Inner projections for two particles on a sphere around a magnetic monopole, with inverse-quartic repulsion

Two charged particles on a sphere that is pierced evenly by six flux quanta have H = ½(π₁² + π₂²) + V, with V = 10/r⁴ along the chord r, for unit radius. The π are kinetic momenta, every Landau level is kept, and there is no Zeeman term. E is the lowest level with total angular momentum 0, whose states are spatially symmetric.

Bounds are rounded outwards (lower ones down, upper ones up). Gaps come from the printed numbers.

Write the state as f(r) times the free state in the lowest Landau level. On f, H = 3 + K + V, and means ⟨…⟩ have the weight r¹³ on [0, 2]. Here Krᵏ = ¼k(k + 14) rᵏ − k(k + 12) rᵏ⁻², so Kr = −13/r + (15/4)r and Kr² = −28 + 8r². Its levels are 0, 8, 18, … ⟨Krᵏ⟩ = 0 and ⟨r⟩ = 28/15 give ⟨r⁻¹⟩ = 7/13, ⟨r²⟩ = 7/2, ⟨r³⟩ = 112/17, ⟨r⁴⟩ = 112/9, ⟨r⁵⟩ = 448/19, ⟨r⁶⟩ = 224/5, ⟨r⁷⟩ = 256/3 and ⟨r⁸⟩ = 1792/11.

Schwarz's inequality gives V ≥ |g⟩⟨g|/⟨g²/V⟩ for any g. Choosing g = (K − ε)f makes this weaker repulsion solvable: it lifts as many of K's levels above ε as the quadratic form G = ⟨fg⟩ + ⟨g²/V⟩ has negative directions. Try f = 1, with Kf = 0 and 1/V = r⁴/10:
⟨r⁴f²⟩ = ⟨r⁴⟩ = 112/9.
So G = (56/45)ε² − ε, negative from 0 to 0.804. Hence E − 3 ≥ 0.803.

At ε = 0.861, one level must be lifted:
f = 1 + 34r − 5.9r²
g = −442/r + 164.339 + 98.226r − 42.1201r²
⟨fg⟩ ≈ −1632.94
⟨g²/V⟩ ≈ 1632.08.
G ≈ −0.86 < 0, so E − 3 ≥ 0.861. Bazley's projection on 1, 2, 4, 8 and 16 of K's eigenfunctions gives 0.803, 0.8561, 0.86146, 0.86157626 and 0.861576421.

Building f from the first n of 1, r, r², …, with Rayleigh–Ritz in the same, encloses E − 3. Gaps are relative to V's shift of this level, about 0.862.
n | lower | upper | gap | time
2 | 0.8592 | 0.8620 | 0.32% | 9 ms
3 | 0.86145 | 0.86160 | 0.017% | 9 ms
4 | 0.8615706 | 0.8615771 | 0.00075% | 10 ms
6 | 0.861576403 | 0.861576432 | 3.4×10⁻⁶% | 20 ms
So, with Bazley's lower bound, 3.861576421 ≤ E ≤ 3.861576432.